Casimir bounds for Fe₇V as a sulfide-bridged trigonal prism with both ends capped

Sites 1, 2, 5 are Fe²⁺ (s = 2); sites 3, 4, 6, 7 are Fe³⁺ (s = 5/2); site 8 is V³⁺ (s = 1). H = Σ J Sᵢ·Sⱼ over 15 bonds (model values, cm⁻¹):
J = 300 on 3–4, 6–7, 6–8, 7–8
J = 200 on 1–3, 1–4, 2–3, 2–4, 5–6, 5–7, 5–8
J = 150 on 3–6, 4–7
J = 100 on 1–2
J = 50 on 2–5
Bound E₀, the lowest of its 486,000 energies, by splitting H into solvable pieces.

Bounds are rounded outwards (lower ones down, upper ones up). Gaps, the slack and its shares come from the printed numbers.

If H is a sum of pieces, E₀ is at least the sum of their lowest eigenvalues. S(A) sums the spins on the sites A, so S(A)² = Σ s(s+1) + 2Σ Sᵢ·Sⱼ. Two such spins of sizes a and b, coupled to c (written a ⊗ b → c), have S(A)·S(B) = [c(c+1) − a(a+1) − b(b+1)]/2. Images are under (3 4)(6 7).

Minimizing each bond, E₀ ≥ −100×2×(2 + 1) − 6×200×2×(5/2 + 1) − 50×2×(2 + 1) − 2×300×(5/2)×(5/2 + 1) − 2×150×(5/2)×(5/2 + 1) − 200×1×(2 + 1) − 2×300×1×(5/2 + 1) = −19875. That would need S₃·S(1,2,4,6) = −2×7 − 2×8.75 = −31.5, below its minimum −25.

A star is a site with some of its neighbours. A linear program shares the couplings among stars:
  50 S₂·S(1,3,4,5) ≥ −50×2×(9 + 1) = −1000
  150 S₃·S(1,2,4,6) ≥ −150×(5/2)×(9 + 1) = −3750; likewise S₄·S(1,2,3,7)
  50 S₁·S(2,3,4) ≥ −50×2×(7 + 1) = −800
  50 S₅·S(6,7,8) ≥ −50×2×(6 + 1) = −700
  150 S₆·S(5,7,8) ≥ −150×(5/2)×(11/2 + 1) = −2437.5; likewise S₇·S(5,6,8)
  150 S₈·S(5,6,7) ≥ −150×1×(7 + 1) = −1200
Pairs in several pieces get their full J: 2×50 = 100 on 1–2; 150 + 50 = 200 on 1–3, 2–3, 5–6, 5–8; 2×150 = 300 on 3–4, 6–7, 6–8 (and pairs equivalent by symmetry). So E₀ ≥ −1000 − 2×3750 − 800 − 700 − 2×2437.5 − 1200 = −16075. No weights do better: ⟨Sᵢ·Sⱼ⟩ = −6 on 1–2, 5–6, 5–7; −5 on 1–3, 1–4, 2–3, 2–4; −4 on 2–5; −8.75 on 3–4; −6.25 on 3–6, 4–7; −2 on 5–8; −7.25 on 6–7; −3 on 6–8, 7–8 obeys all such inequalities at this energy. But it makes S(1,2,3,4)² = 29.5 + 2×(−6 − 4×5 − 8.75) = −40, below its minimum 0.

Adding triangles and tetrahedra:
  50 S(1,2,3,4)² ≥ 0
  100 S(5,6,7,8)² ≥ 0
  50 S(1,3,4)² ≥ 0
  50 S(2,3,4)² ≥ 0
  50 S(6,7,8)² ≥ 0
  50 S₂·S₅ ≥ −50×2×(2 + 1) = −300
  150 S₃·S₆ ≥ −150×(5/2)×(5/2 + 1) = −1312.5; likewise S₄·S₇
Pairs in several pieces get their full J: 2×100 = 200 on 1–3, 2–3; 3×100 = 300 on 3–4; 200 + 100 = 300 on 6–7, 6–8 (and pairs equivalent by symmetry). Subtract the squares' s(s+1) terms, 300×6 + 600×8.75 + 150×2 = 7350. So E₀ ≥ −300 − 2×1312.5 − 7350 = −10275. Bicliques such as S(1,2)·S(3,4) gain nothing.

Any state's mean energy bounds E₀ from above. A collinear state with 2, 4, 6, 8 down frustrates 1–3, 2–4, 5–7, 6–8 and gives −2×1875 − 3×1000 − 2×937.5 − 750 − 2×400 − 200 + 750 + 3×1000 = −6625. In a coupled state Sᵢ acts as gᵢS(A) (projection theorem), with g = 1 at first. Joining A to B adds the energy K times the product S(A)·S(B), where K = Σ J gᵢgⱼ over the bonds between them:
  Align S(3,7) to 5: g = 1/2.
  Align S(4,6) to 5: g = 1/2.
  S₅ with S₈, 2 ⊗ 1 → 1: product (2 − 6 − 2)/2 = −3, K = 200, energy −600; g scales by (6 − 3)/2 = 3/2 and −1/2.
  S(3,7) with S(4,6), 5 ⊗ 5 → 0: product (0 − 30 − 30)/2 = −30, K = 2×300×(1/2)×(1/2) + 2×150×(1/2)×(1/2) = 225, energy −6750.
  S₁ with S(5,8), 2 ⊗ 1 → 3: product (12 − 6 − 2)/2 = 2, K = 0, energy 0; g scales by (6 + 2)/12 = 2/3 and 1/3.
  S(1,5,8) with S₂, 3 ⊗ 2 → 1: product (2 − 12 − 6)/2 = −8, K = 100×(2/3) + 50×(1/2) = 275/3, energy −2200/3.
So E₀ ≤ −600 − 6750 − 2200/3 = −24250/3, with S = 1 carried by S(1,2,5,8).

method | certified E₀ | relative gap to −8414.1
15 bonds | ≥ −19875.0 | 136%
+ 74 stars | ≥ −16075.0 | 91%
+ 10 triangles and tetrahedra | ≥ −10275.0 | 22%
+ 9 bicliques | ≥ −10275.0 | 22%
+ mixtures of S(A)², S(B)², S(A)·S(B) (0.6 s) | ≥ −8861.3 | 5.3%
SDP, ⟨O†O⟩ ≥ 0 for O linear in the spins (18 moments, <0.1 s) | ≥ −9873.6 | 17%
SDP, O quadratic (244 moments, 0.3 s) | ≥ −8616.3 | 2.4%
collinear | ≤ −6625.0 | 21%
coupled | ≤ −8083.3 | 3.9%
matrix-product state (70 multiplets kept, S = 1, 3 s) | ≤ −8414.1 | 0

Uncertified ⟨Sᵢ·Sⱼ⟩, averaged over images, in the matrix-product state (coupled state in brackets): 3.64 (−5.33) on 1–2, −2.96 (0.00) on 1–3, −2.93 (0.00) on 2–3, −4.82 (−4.00) on 2–5, −3.94 (−7.50) on 3–4, −6.70 (−7.50) on 3–6, −2.94 (0.00) on 5–6, 1.77 (−3.00) on 5–8, −3.95 (−7.50) on 6–7, −1.64 (0.00) on 6–8. The last split's slack, −8414.1 + 10275 = 1860.9, divides among its pieces by how far their means in that state (from unrounded correlations) exceed their minima:
piece | mean | minimum | share with images
150 S₃·S₆ | −1005 | −1312.5 | 33%
100 S(5,6,7,8)² | 283 | 0 | 15%
50 S(1,2,3,4)² | 267 | 0 | 14%
50 S(6,7,8)² | 253 | 0 | 14%
50 S(2,3,4)² | 195 | 0 | 10%
50 S(1,3,4)² | 188 | 0 | 10%
50 S₂·S₅ | −241 | −300 | 3%
Rounding makes the shares total 99%.